Cluster expansion of a lattice gas on the stuffed honeycomb lattice: how to share the energy among clusters

The infinite stuffed honeycomb lattice consists of the integer points (x, y), of type A where x − y is divisible by 3 and B elsewhere, with metric R² = x² + xy + y². Each site has an occupation n = 0 or 1, and H = Σ V nᵢnⱼ + Σ W nᵢnⱼnₖ − Σ μ nᵢ, counting each pair once, with couplings labelled by symmetry class. W₁ acts on every image of the equilateral triangle (0,0), (1,0), (0,1) (2 per site). W₂ acts on every image of the triangle (−1,0), (0,0), (0,1) (2 per site).

class | R² | example | pairs per site
1 | 1 | (0,0) to (1,0), A–B | 2
1′ | 1 | (1,0) to (0,1), B–B | 1

Bound the ground-state energy per site, E₀, for (V₁, V₁′, W₁, W₂, μ) = (5, 3, 3, 1, 5), (4, 2, −1, −1, 9) and (−4, 2, 2, −1, 2).

Lower bounds given as decimals are rounded down. Gaps come from the printed bounds.

With spatial averages θ = ⟨n⟩, P = ⟨nᵢnⱼ⟩ and T = ⟨nᵢnⱼnₖ⟩, the energy per site is E = 2V₁P₁ + V₁′P₁′ + 2W₁T₁ + 2W₂T₂ − (1/3)μθ_A − (2/3)μθ_B. If a cluster's energy ε averages to E over its symmetry images, then E₀ ≥ min ε. Equal shares divide each coefficient by the number of such terms in the cluster. Optimized shares, from a linear program, move weight between terms that are congruent under the lattice's symmetries. Consistent marginals also allow differences of congruent products that are not in H, which average to zero too. Every bound is checked exactly on all states. The clusters need not be nested, and a site's letter also stands for its value.

sites | cluster | terms in θ_A, θ_B, P₁, P₁′, T₁, T₂ | states up to symmetry
7 | a (1,0), b (2,0), c (0,1), d (1,1), e (2,1), f (0,2), g (1,2) | 1, 6, 6, 6, 6, 6 | 26
8 | a (1,−1), b (0,0), c (1,0), d (2,0), e (−1,1), f (0,1), g (1,1), k (0,2) | 2, 6, 8, 5, 6, 4 | 84
10 | a (1,−1), b (2,−1), c (0,0), d (1,0), e (2,0), f (−1,1), g (0,1), k (1,1), l (−1,2), m (0,2) | 4, 6, 14, 5, 10, 6 | 312
12 | a (0,−1), b (1,−1), c (−1,0), d (0,0), e (1,0), f (2,0), g (−1,1), k (0,1), l (1,1), m (2,1), o (0,2), p (1,2) | 2, 10, 12, 11, 12, 12 | 1104

The 7-site cluster can be checked by hand. The table below lists its states up to symmetry, with their sums of the terms in θ_A, θ_B, P₁, P₁′, T₁, T₂, and their energies.
For (5, 3, 3, 1, 5), equal shares for (θ_A, θ_B, P₁, P₁′, T₁, T₂) are (−5/3, −5/9, 5/3, 1/2, 1, 1/3), which gives ε₁ ≥ −5/3.
For (4, 2, −1, −1, 9), equal shares are (−3, −1, 4/3, 1/3, −1/3, −1/3), which gives ε₂ ≥ −4.
For (−4, 2, 2, −1, 2), equal shares are (−2/3, −2/9, −4/3, 1/3, 2/3, −1/3), which gives ε₃ ≥ −19/3.

abcdefg | sums of its terms | 18ε₁ | 3ε₂ | 9ε₃
0000000 | 0, 0, 0, 0, 0, 0 | 0 | 0 | 0
0000001 | 0, 1, 0, 0, 0, 0 | −10 | −3 | −2
0000011 | 0, 2, 0, 1, 0, 0 | −11 | −5 | −1
0000110 | 0, 2, 0, 0, 0, 0 | −20 | −6 | −4
0000111 | 0, 3, 0, 2, 0, 0 | −12 | −7 | 0
0001000 | 1, 0, 0, 0, 0, 0 | −30 | −9 | −6
0001001 | 1, 1, 1, 0, 0, 0 | −10 | −8 | −20
0001011 | 1, 2, 2, 1, 1, 0 | 37 | −7 | −25
0001110 | 1, 2, 2, 0, 0, 1 | 16 | −8 | −37
0001111 | 1, 3, 3, 2, 2, 1 | 90 | −7 | −33
0010100 | 0, 2, 0, 0, 0, 0 | −20 | −6 | −4
0010101 | 0, 3, 0, 1, 0, 0 | −21 | −8 | −3
0010111 | 0, 4, 0, 3, 0, 0 | −13 | −9 | 1
0011100 | 1, 2, 2, 0, 0, 0 | 10 | −7 | −34
0011101 | 1, 3, 3, 1, 1, 1 | 63 | −7 | −42
0011111 | 1, 4, 4, 3, 3, 2 | 143 | −7 | −41
0110001 | 0, 3, 0, 0, 0, 0 | −30 | −9 | −6
0110011 | 0, 4, 0, 2, 0, 0 | −22 | −10 | −2
0110110 | 0, 4, 0, 2, 0, 0 | −22 | −10 | −2
0110111 | 0, 5, 0, 4, 0, 0 | −14 | −11 | 2
0111001 | 1, 3, 3, 0, 0, 3 | 48 | −9 | −57
0111011 | 1, 4, 4, 2, 2, 3 | 122 | −8 | −53
0111110 | 1, 4, 4, 2, 2, 2 | 116 | −7 | −50
0111111 | 1, 5, 5, 4, 4, 4 | 202 | −8 | −52
1110111 | 0, 6, 0, 6, 0, 0 | −6 | −12 | 6
1111111 | 1, 6, 6, 6, 6, 6 | 288 | −9 | −54

For (5, 3, 3, 1, 5), take particles only where x − y ≡ 1 mod 3 (3-site cell). Its moments (θ_A, θ_B, P₁, P₁′, T₁, T₂) are (0, 1/2, 0, 0, 0, 0), so E₀ ≤ −5/3. The table gives a lowest state of each cluster under equal shares, and its lower bounds. Gaps, in brackets, are relative to the ordering energy (a uniformly random configuration’s energy minus this one’s), 7/4 + 5/3 = 41/12. Consistent marginals gain nothing over optimized shares on these clusters. An entry “same” repeats the bound to its left.

sites | lowest state | equal | optimized
7 | 0001000 | −5/3 | same
8 | 10011001 | −20/9 (16%) | −5/3
10 | 1000110001 | −20/9 (16%) | −5/3
12 | 000100001000 | −5/3 | same

So E₀ = −5/3. On 8 sites equal shares pick 10011001, which, averaged over the cluster's symmetries, gives ⟨c⟩ = 0 but ⟨a⟩ = 1, although these are congruent.

For (4, 2, −1, −1, 9), take vacancies on type A and particles on type B. Its moments are (0, 1, 0, 1, 0, 0), so E₀ ≤ −4. Gaps, in brackets, are relative to the ordering energy, −5/2 + 4 = 3/2. Consistent marginals gain nothing over optimized shares on these clusters.

sites | lowest state | equal | optimized
7 | 1110111 | −4 | same
8 | 10011101 | −21/5 (13%) | −4
10 | 1000111001 | −21/5 (13%) | −4
12 | 111011110111 | −4 | same

So E₀ = −4.

For (−4, 2, 2, −1, 2), take vacancies only where x − y ≡ 1 mod 3 (3-site cell). Its moments are (1, 1/2, 1/2, 0, 0, 1/2), so E₀ ≤ −19/3. Gaps, in brackets, are relative to the ordering energy, −9/4 + 19/3 = 49/12. Consistent marginals gain nothing over optimized shares on these clusters.

sites | lowest state | equal | optimized
7 | 0111001 | −19/3 | same
8 | 11011111 | −299/45 (7.6%) | −19/3
10 | 1110111111 | −6.997 (16%) | −19/3
12 | 011101011001 | −19/3 | same

So E₀ = −19/3. On 8 sites equal shares pick 11011111, which gives ⟨bc⟩ = 1/2 but ⟨ab⟩ = 1.

The linear programs for the two largest clusters took 0.1 s on 10 sites and 0.5 s on 12 sites.